22 spin-polarized electrons on Haldane's sphere at 2l = 34 with Coulomb repulsion

N = 22 spin-polarized electrons share the 35 orbitals of one Landau level on a sphere, a finite shell with l = 17. That is one flux quantum above the value 2l = (3/2) N of the conjugate Laughlin ν = 2/3 state. With n_m the number of pairs of angular momentum 2l − m (m odd), and Haldane's pseudopotentials V_m as coefficients,
H = 0.4586 n₁ + 0.2909 n₃ + 0.2326 n₅ + 0.2012 n₇ + 0.181 n₉ + 0.167 n₁₁ + 0.1566 n₁₃ + 0.1486 n₁₅ + 0.1424 n₁₇ + 0.1374 n₁₉ + 0.1335 n₂₁ + 0.1304 n₂₃ + 0.1279 n₂₅ + 0.126 n₂₇ + 0.1246 n₂₉ + 0.1236 n₃₁ + 0.1231 n₃₃.
These are the rounded values for 1/r (in units of e²/εℓ) in the n = 0 Landau level, with r the chord in magnetic lengths ℓ and radius √17. There is no neutralizing background. Bound the ground-state energy E.

Bounds are rounded outwards (lower ones down, upper ones up), and the certificate's constant down. Gaps come from the printed numbers, and the shares of the excess are rounded to sum to 100%.

The 17 numbers n_m ≥ 0 sum to 231. Spread evenly over the pair states they give 49.005, the mean energy of all 1.5×10⁹ states. The occupations 01111110000001111111111100000111110 of the L_z orbitals give E ≤ 47.843. An unrestricted determinant (0.6 s) gives E ≤ 47.630. Gaps to the best upper bound are given as shares of the 1.375 gained below that mean.

Minimizing ⟨H⟩ over mean n_m, under conditions that every state obeys, bounds E from below. The rank-k density multipole has the square G_k = 22 + 2 Σ R_k(m) n_m ≥ 0, where the 6j symbol in R_k(m) = 35(−1)^m{17 17 34−m; 17 17 k} makes it a polynomial in x = (34 − m)(35 − m)/612 − 1: R₁ = x, R₂ = (612 x² + x − 204)/407. The 13 holes form h_m = n_m − (9/35) w_m ≥ 0 pairs in a channel of w_m states, so n₁ ≥ 603/35, n₃ ≥ 81/5, n₅ ≥ 531/35 and so on.
With G₁ alone, the minimum 39.595 has n₉ ≈ 72.73 and n₁₁ ≈ 158.27, where R₁ ≈ 0.062, −0.098 and G₁ = 0. Dually, with rounded multipliers, every V_m ≥ 0.1755 + 0.0874 R₁, and Σ R_k n_m ≥ −11, so E ≥ 231·0.1755 − 11·0.0874 ≥ 39.579.
With G₁ and G₂ alone, the minimum 42.864 has n₅ ≈ 27.07, n₇ ≈ 146.79 and n₃₃ ≈ 57.14, where R₂ ≈ −0.233, −0.417, 0.990 and G₁ = G₂ = 0. Dually, again with rounded multipliers, every V_m ≥ 0.1935 + 0.1197 R₁ + 0.0493 R₂, so E ≥ 231·0.1935 − 11·0.1690 ≥ 42.839.
With G₁, …, G₃ alone, the minimum 45.042 has n₃ ≈ 33.07, n₅ ≈ 86.54, n₁₉ ≈ 108.01 and n₂₁ ≈ 3.37, where R₃ ≈ −0.332, −0.449, 0.353, 0.190 and G₁ = G₂ = G₃ = 0.
With G₁, …, G₄ alone, the minimum 45.807 has n₃ ≈ 70.82, n₅ ≈ 21.50, n₁₃ ≈ 28.60, n₁₅ ≈ 85.33 and n₃₃ ≈ 24.76, where R₄ ≈ −0.431, −0.167, 0.173, −0.068, 0.967 and G₁ = G₂ = G₃ = G₄ = 0.
Each row gives the bound, and the multipole that its minimum violates most, both from unrounded n_m.
conditions | E ≥ | gap | worst multipole | time
G_k, k ≤ 1 | 39.595 | 584% | G₂ = −204 | <1 ms
G_k, k ≤ 2 | 42.864 | 347% | G₃ = −210 | <1 ms
G_k, k ≤ 3 | 45.042 | 188% | G₄ = −128 | 1 ms
G_k, k ≤ 4 | 45.807 | 133% | G₅ = −120 | 2 ms
G_k, k ≤ 5 | 46.467 | 85% | G₁₄ = −72 | 3 ms
G_k, k ≤ 6 | 46.688 | 69% | G₁₅ = −41 | 4 ms
G_k, k ≤ 8 | 46.694 | 68% | G₁₀ = −35 | 6 ms
G_k, k ≤ 10 | 46.697 | 68% | G₁₁ = −31 | 6 ms
G_k, k ≤ 12 | 46.707 | 67% | G₁₃ = −35 | 10 ms
G_k, k ≤ 16 | 46.828 | 58% | G₁₇ = −18 | 30 ms
G_k, k ≤ 20 | 46.845 | 57% | G₂₇ = −4.8 | 70 ms
G_k, k ≤ 28 | 46.845 | 57% | G₃₂ = −0.28 | 0.1 s
G_k, k ≤ 34 | 46.845 | 57% | all ≥ 0 | 0.1 s
all G_k, holes | 47.132 | 36% | all ≥ 0 | 0.2 s
Onsager's choice, subtracting the potential's own multipole expansion, gives 44.645 (gap 217%).

A rounded certificate for the full linear program subtracts
0.07493 G₁ + 0.04532 G₂ + 0.02264 G₃ + 0.0084 G₄ + 0.00171 G₅ + 0.00003 G₈ + 0.00046 G₁₅ + 0.00073 G₁₆ + 0.00059 G₁₇ + 0.00057 G₁₈ + 0.00029 G₂₈ + 0.06361 h₁ + 0.00052 h₉ + 0.00008 h₂₁ + 0.00002 h₂₃ + 0.00021 h₂₅
from H, leaving the constant −2.320312 and pair energies ≥ 0.214073. So E ≥ 231·0.214073 − 2.320312 ≥ 47.130. The best trial state's excess of 0.500 over that sits, by unrounded values, in h₁ (36%), G₂ (19%), G₃ (17%), G₁ (11%) and G₄ (10%), with the other 7% in smaller terms. The unrounded certificate, which isn't printed, proves the stronger 47.132.

For cubic O, O†O + OO† has no three-body part, so it constrains the n_m too. Its positivity for O = a†a†a† (T1: 47 blocks up to 6×6, 0.1 s) gives 47.145 (gap 35%). Adding O = a†a†a (T2: 51 blocks up to 17×17, 0.2 s) gives 47.231 (gap 29%). In all, 47.231 ≤ E ≤ 47.630, with the lower bound from the run with T2, whose own certificate isn't printed.

The mean n_m for m ≤ 19 at each optimum, and the structure factor from all the unrounded n_m (uncertified):
m | x | spread evenly | linear program | + T1, T2 | best trial
1 | 0.83 | 26.01 | 17.23 | 17.23 | 20.03
3 | 0.62 | 24.46 | 24.55 | 30.26 | 26.44
5 | 0.42 | 22.91 | 39.30 | 26.12 | 26.38
7 | 0.24 | 21.35 | 16.47 | 20.17 | 21.09
9 | 0.06 | 19.80 | 13.11 | 17.58 | 17.82
11 | −0.10 | 18.25 | 13.03 | 17.50 | 17.32
13 | −0.25 | 16.69 | 15.42 | 17.75 | 17.52
15 | −0.38 | 15.14 | 25.98 | 16.94 | 16.83
17 | −0.50 | 13.59 | 18.18 | 14.97 | 14.97
19 | −0.61 | 12.04 | 12.63 | 12.46 | 12.48
G_k/22 for k = 1, …, 12, linear program: 0, 0, 0, 0, 0, 2.35, 0.74, 0, 0.42, 0.46, 0.57, 0.88.
+ T1, T2: 0.00, 0.02, 0.05, 0.14, 0.32, 1.14, 0.92, 0.75, 0.63, 0.53, 0.44, 0.36.
Best trial: 0.03, 0.09, 0.18, 0.26, 0.38, 1.00, 0.66, 0.52, 0.50, 0.51, 0.47, 0.44.

Adding ⟨H⟩ ≤ 47.63 and extremizing each quantity proves that every ground state has 17.22 ≤ ⟨n₁⟩ ≤ 22.00, 18.33 ≤ ⟨n₃⟩ ≤ 34.71, 3.05 ≤ ⟨G₆⟩ ≤ 38.05 and G₁ ≤ 4.72. As L(L + 1) = 306 G₁, its angular momentum is L ≤ 37, out of a possible 143.